Bounds from concavity in the extended Hubbard model on the dimerized chain at n = 1/2

Spin-½ electrons move on an infinite one-dimensional lattice with sites A and B in each cell. Each cell's bonds, with the far end's cell offset in brackets, are of two types:
  α (strong): A–B, with t = 1, V = 1
  β (weak): B–A(1), with t = 0.3, V = 0.3
Each site has two bonds.

  H = Σ_bonds [−t T_ij + V n_i n_j] + Σ_sites U d_i,

with T_ij = Σ_σ (c†_iσ c_jσ + h.c.), n_i = n_i↑ + n_i↓ and d_i = n_i↑ n_i↓. Here U = 1. There are n = 1/2 electrons per site, or 1 per cell, and e is the ground-state energy per site. Let x = 0.3 be the hopping on the β bonds. What do energy bounds at other values of x prove about w = ⟨∂H/∂x⟩ per site, in any ground state at x = 0.3?

Bounds on e and w are rounded outwards (lower ones down, upper ones up). Gaps come from the printed numbers.

Here w = −0.5⟨T_ij on β bonds⟩, averaged over equivalent terms. The ground state at x = 0.3 is a trial state at any other x, so e(x) ≤ e(0.3) + (x − 0.3)w. A lower bound at a larger x therefore limits w from below, and one at a smaller x from above.

Lower bounds come from Anderson's argument. In a symmetry-averaged state equivalent terms have equal means, so one cell of H − μ Σ n_i has the same mean as any cluster operator h with the same total coefficient for each type of term. That mean is at least the lowest level of h over all particle numbers. All sites are equivalent. The coefficients are optimized on the sites A0 B0 A1 B1, and then on A0 B0 A1 B1 A2 B2 A3 B3, there with T_ij and S_i·S_j allowed on further pairs (S_i the spin at i), in 8 s a point. Sites are named by position, so B1 is site B of cell 1. Upper bounds are from matrix-product states of bond dimension up to 56. The gap between the two is given relative to the energy that the upper bound gains over uncorrelated sites, filled at random so as to minimize just the on-site terms.

At x = 0.3, with sites numbered from 1 as listed, the coefficients on four sites, at μ = −0.22, round to
  h = −(T_12 + T_34)/2 − 0.3 T_23 − 0.11(d_1 + d_4)/2 + 2.11(d_2 + d_3)/2 + (n_1 n_2 + n_3 n_4)/2 + 0.3 n_2 n_3 + 0.21(n_1 + n_4)/2 + 0.23(n_2 + n_3)/2.
With 0, 1, 2, … electrons the lowest levels are about 0.00, −0.56, −0.862, −0.862, −0.835, 0.52, 2.23, 4.89, 8.08. The proved minimum gives e ≥ [−0.8623 − 0.22]/2 ≥ −0.5412.

At x = 0.6, the coefficients on four sites, at μ = −0.35, round to
  h = −(T_12 + T_34)/2 − 0.6 T_23 − 0.1(d_1 + d_4)/2 + 2.1(d_2 + d_3)/2 + (n_1 n_2 + n_3 n_4)/2 + 0.3 n_2 n_3 + 0.07(n_1 + n_4)/2 + 0.63(n_2 + n_3)/2.
The levels are about 0.00, −0.65, −1.001, −0.987, −0.983, 0.24, 1.87, 4.94, 8.60. The proved minimum gives e ≥ [−1.0007 − 0.35]/2 ≥ −0.6754.

The table's other lower bounds, including all those on 8 sites, come from separate certificates that are not shown. Unless stated otherwise, what follows uses the better lower bound in each row.
x | lower bound, 4 sites | lower bound, 8 sites | upper bound | uncorrelated sites | gap
0 | −0.4640 | −0.4633 | – | – | –
0.075 | −0.4703 | −0.4661 | – | – | –
0.15 | −0.4876 | −0.4748 | −0.4737 | 0.1625 | 0.17%
0.225 | −0.5122 | −0.4891 | – | – | –
0.3 | −0.5412 | −0.5083 | −0.5029 | 0.1625 | 0.81%
0.45 | −0.6060 | −0.5571 | – | – | –
0.6 | −0.6754 | −0.6142 | −0.5974 | 0.1625 | 2.2%
0.9 | −0.8194 | −0.7402 | – | – | –
1.2 | −0.9663 | −0.8742 | – | – | –

The chords from x = 0.3 are:
  to 0: w ≤ (−0.5029 + 0.4633)/0.3 ≤ −0.132
  to 0.075: w ≤ (−0.5029 + 0.4661)/0.225 ≤ −0.163
  to 0.15: w ≤ (−0.5029 + 0.4748)/0.15 ≤ −0.187
  to 0.225: w ≤ (−0.5029 + 0.4891)/0.075 ≤ −0.184
  to 0.45: w ≥ (−0.5571 + 0.5029)/0.15 ≥ −0.362
  to 0.6: w ≥ (−0.6142 + 0.5029)/0.3 ≥ −0.371
  to 0.9: w ≥ (−0.7402 + 0.5029)/0.6 ≥ −0.396
  to 1.2: w ≥ (−0.8742 + 0.5029)/0.9 ≥ −0.413
So −0.362 ≤ w ≤ −0.187, from x = 0.45 and 0.15. The trial state has −0.246 (uncertified). With four sites the range is −0.515 to −0.144. The short chord to 0.225 is not the best, and over so small a step the gap 0.0054 amounts to 0.072 in w.

At x = 0.15 the best chords go to 0.225 and 0.075: w ≥ (−0.4891 + 0.4737)/0.075 ≥ −0.206 and w ≤ (−0.4737 + 0.4661)/0.075 ≤ −0.101, against −0.138 in the trial state.
At x = 0.6 the best chords go to 1.2 and 0.3: w ≥ (−0.8742 + 0.5974)/0.6 ≥ −0.462 and w ≤ (−0.5974 + 0.5083)/0.3 ≤ −0.297, against −0.366 in the trial state.
Thus w falls by at least 0.091 from x = 0.15 to 0.6. Concavity also fills in the table: e(0.375) is at least the average of −0.5083 and −0.5571, so at least −0.5327, and at most −0.5029 + 0.075 × (−0.187) ≤ −0.5169.